Temple and Schur bounds for Fe₃Cu₂ as a 5-site fragment of the triangular lattice

Sites 1, 3, 5 are Fe³⁺ (s = 5/2); sites 2, 4 are Cu²⁺ (s = 1/2). H = Σ J Sᵢ·Sⱼ over 5 bonds (model values, cm⁻¹):
J = 40 on 1–3
J = 24 on 2–5
J = 22 on 1–4
J = 20 on 3–4, 4–5
Bound E(S), the lowest energy of total spin S, and find the ground state's spin.

Bounds are rounded outwards (lower ones down, upper ones up), and the squared elements w and the terms of Schur's sum are rounded up. Errors and differences come from the printed numbers.

With S(…) summing spins, H is H₀ = 40 S₁·S₃ + 24 S₂·S₅ + 20 S(1,2,3,5)·S₄ plus V = 2 S₁·S₄ − 20 S₂·S₄. If S(1,3), S(2,5) and S(1,2,3,5) have spins a, b and c, H₀ has Kambe's levels ε = 20 a(a+1) + 12 b(b+1) − 10 c(c+1) + 10 S(S+1) − 471.5. Piece by piece,
  2 S₁·S₄ ≥ −2×(1/2)×(5/2 + 1) = −3.5
  −20 S₂·S₄ ≥ −20×(1/2)×(1/2) = −5
So V ≥ −3.5 − 5 = −8.5.

By Weyl, a sector's nth level is at least its nth ε − 8.5; ρ is this bound for n = 2. Its first Kambe state has ⟨H⟩ = η ≥ E, where each bond of V adds J × projection factors × the dot product of the groups it joins. V's squared elements w to other states follow from 6j symbols, and only nonzero ones are listed. Temple gives E ≥ η − Σw/(ρ − η) if η < ρ. The Schur complement gives E ≥ L if L < ρ and Σ w/(ε − 8.5 − L) ≤ η − L.

S = 3/2, 16 multiplets: (a, b, c) = (0, 2, 2) at ε = −422, (1, 2, 2) at −382, (1, 2, 1) at −342, (1, 3, 2) at −310, …
  η = −422 + 0 − 20×(−1/6)×(−3/2) = −427, and ρ = −390.5.
  To (1, 2, 2) at −382: w = 2²×35/32 = 4.375
  To (1, 2, 1) at −342: w = 2²×35/32 = 4.375
  Temple: E ≥ −427 − 8.75/36.5 ≥ −427.240.
  Schur: L = −427.177 works, as 4.375/36.677 + 4.375/76.677 ≤ 0.11929 + 0.05706 = 0.17635 ≤ 0.177.

S = 5/2, 21 multiplets: (a, b, c) = (1, 2, 3) at ε = −392, (0, 2, 2) at −372, (0, 3, 3) at −360, (1, 2, 2) at −332, …
  η = −392 + 2×(1/6)×(−2) − 20×(−1/9)×(−2) = −3574/9, between −397.1112 and −397.1111, and ρ = −380.5.
  To (0, 2, 2) at −372: w = 2²×245/144 < 6.806
  To (1, 2, 2) at −332: w = (3×2 − 20)²×7/648 < 2.118
  To (1, 3, 3) at −320: w = 20²×5/324 < 6.173
  To (2, 2, 3) at −312: w = 2²×16/45 < 1.423
  To (1, 3, 2) at −260: w = 20²×1/1296 < 0.3087
  To (2, 2, 2) at −252: w = 2²×4/45 < 0.3556
  Temple: E ≥ −397.1112 − 17.1843/16.6111 ≥ −398.146.
  Schur: L = −397.658 works, as 6.806/17.158 + 2.118/57.158 + 6.173/69.158 + 1.423/77.158 + 0.3087/129.158 + 0.3556/137.158 ≤ 0.3967 + 0.0371 + 0.0893 + 0.0185 + 0.0024 + 0.0026 = 0.5466 ≤ 0.5468.

Diagonalization certifies −427.154424 ≤ E(3/2) ≤ −427.154423. Errors from that upper end, relative to η − E ≈ −427 + 427.154423 = 0.154423, with Schur and Ritz keeping the lowest Kambe states exactly:
  Weyl: ≥ −430.5 (2167%)
  Temple: ≥ −427.240 (55%)
  1 state: ≥ −427.177 (15%), ≤ −427 (100%)
  2 states: ≥ −427.1601 (3.7%), ≤ −427.107 (31%)
  3 states: ≥ −427.15459 (0.11%), ≤ −427.1532 (0.79%)
  5 states: ≥ −427.154424 (<0.01%), ≤ −427.154418 (<0.01%)
Second-order perturbation theory, −427 − 4.375/40 − 4.375/80 ≈ −427.1641, is too low by 6.3% of η − E.

For other spins Weyl gives E(1/2) ≥ −380.5 from (1, 2, 1), E(7/2) ≥ −338.5 from (1, 3, 4), E(9/2) ≥ −268.5 from (2, 3, 5), and no less for the rest. So S = 3/2 is lowest, by between −397.658 + 427.154423 = 29.496423 and −397.1111 + 427.154424 = 30.043324 cm⁻¹.